Gap of an XYZ ferromagnet at its factorizing field on the square lattice

Spins ½ sit on the square lattice (each site has 4 neighbours). H sums a term h over the bonds: P + Q, where P projects on 3|↑↑⟩ − 4|↓↓⟩ and Q on the singlet. Bound the least nonzero level Δ in the limit of large tori.

All bounds are rounded outwards (lower ones down, upper ones up). The percentage width comes from the printed bounds.

In Pauli matrices, h = 1/2 − (49/100)XX′ − (1/100)YY′ − (7/100)(Z + Z′). The two uniform products of |↑⟩ ± (√3/2)|↓⟩ have zero energy, and overlap by 1/7 per site. This H also governs the second moments of a random circuit of Haar gates on sites of dimension 7.

Upper bounds. Call one ground state's spin 0 and the orthogonal spin 1. Then h gives 01 the energy 49/50 and 11 the energy 1/25, with amplitude −1/50 for 01 ↔ 10 and −2√3/25 for 01 ↔ 11. Waves of a few flips become orthogonal to both ground states on large tori. One flip spread evenly over all sites costs 4 × 24/25 = 96/25. The normalized uniform waves of one flip and two on bonds have the matrix [[96/25,−4√6/25], [−4√6/25,148/25]], whose lowest level gives Δ ≤ 3.77. Bloch waves of all configurations within 1 move of one flip (3 per cell, 0.04 s) give 3.77, and 96.8% of the best one's weight is on single flips. Allowing up to 5 moves gains nothing in the first 3 digits.

Lower bounds come from H² ≥ γH. In H², products of disjoint bonds are ≥ 0, and adjacent ones obey {h,h′} ≥ −c(h + h′), with c set by the worse parity sector of three spins:
on ↑↑↑, ↓↓↑, ↓↑↓, ↑↓↓: h + h′ = [[36,−24,0,−24], [−24,57,−25,0], [0,−25,50,−25], [−24,0,−25,57]]/50, {h,h′} = [[648,−1032,1200,−1032], [−1032,1600,−1425,1201], [1200,−1425,1250,−1425], [−1032,1201,−1425,1600]]/2500, c = 7/50
Also h² = h. So each bond is left with γ = 1 − 6 × 0.14, and Δ ≥ 4/25.

Knabe's argument squares the star of bonds at each site, which counts each adjacent pair once and each h² twice. The star of 4 has gap ≥ 0.96 (a root of 2500x³ − 14300x² + 24553x − 12606). Then each bond is left with γ = 0.96 + 0.96 − 1, and Δ ≥ 23/25.
The squares of bonds have gap (50 − 7√2)/25 ≥ 1.604. Square each instead, correct the count of h², and pay c for the adjacent pairs left over. Then each bond is left with γ = 2 × 1.604 − 1 − 2 × 0.14, and Δ ≥ 1.928.

A semidefinite program instead splits H² − γH, sharing out its nearby products and each P and Q among clusters so that every cluster's operator is ≥ 0:
clusters added | shapes so far | unknown weights | Δ ≥ | seconds
three connected sites | 2 | 4 | 0.159 | 0.02
a site with its neighbours and all their mutual bonds | 3 | 8 | 0.921 | 0.04
loops of 4 sites | 4 | 12 | 2.14 | 0.06
all connected sets of 4 | 8 | 39 | 2.15 | 0.1
all connected sets of 5 | 19 | 165 | 2.54 | 0.4
two loops with a common bond, up to 7 sites | 20 | 179 | 3.37 | 0.4
Without the products of disjoint bonds, the last row would give 0.921.

So 3.37 ≤ Δ ≤ 3.77, a width of 11% of the upper bound.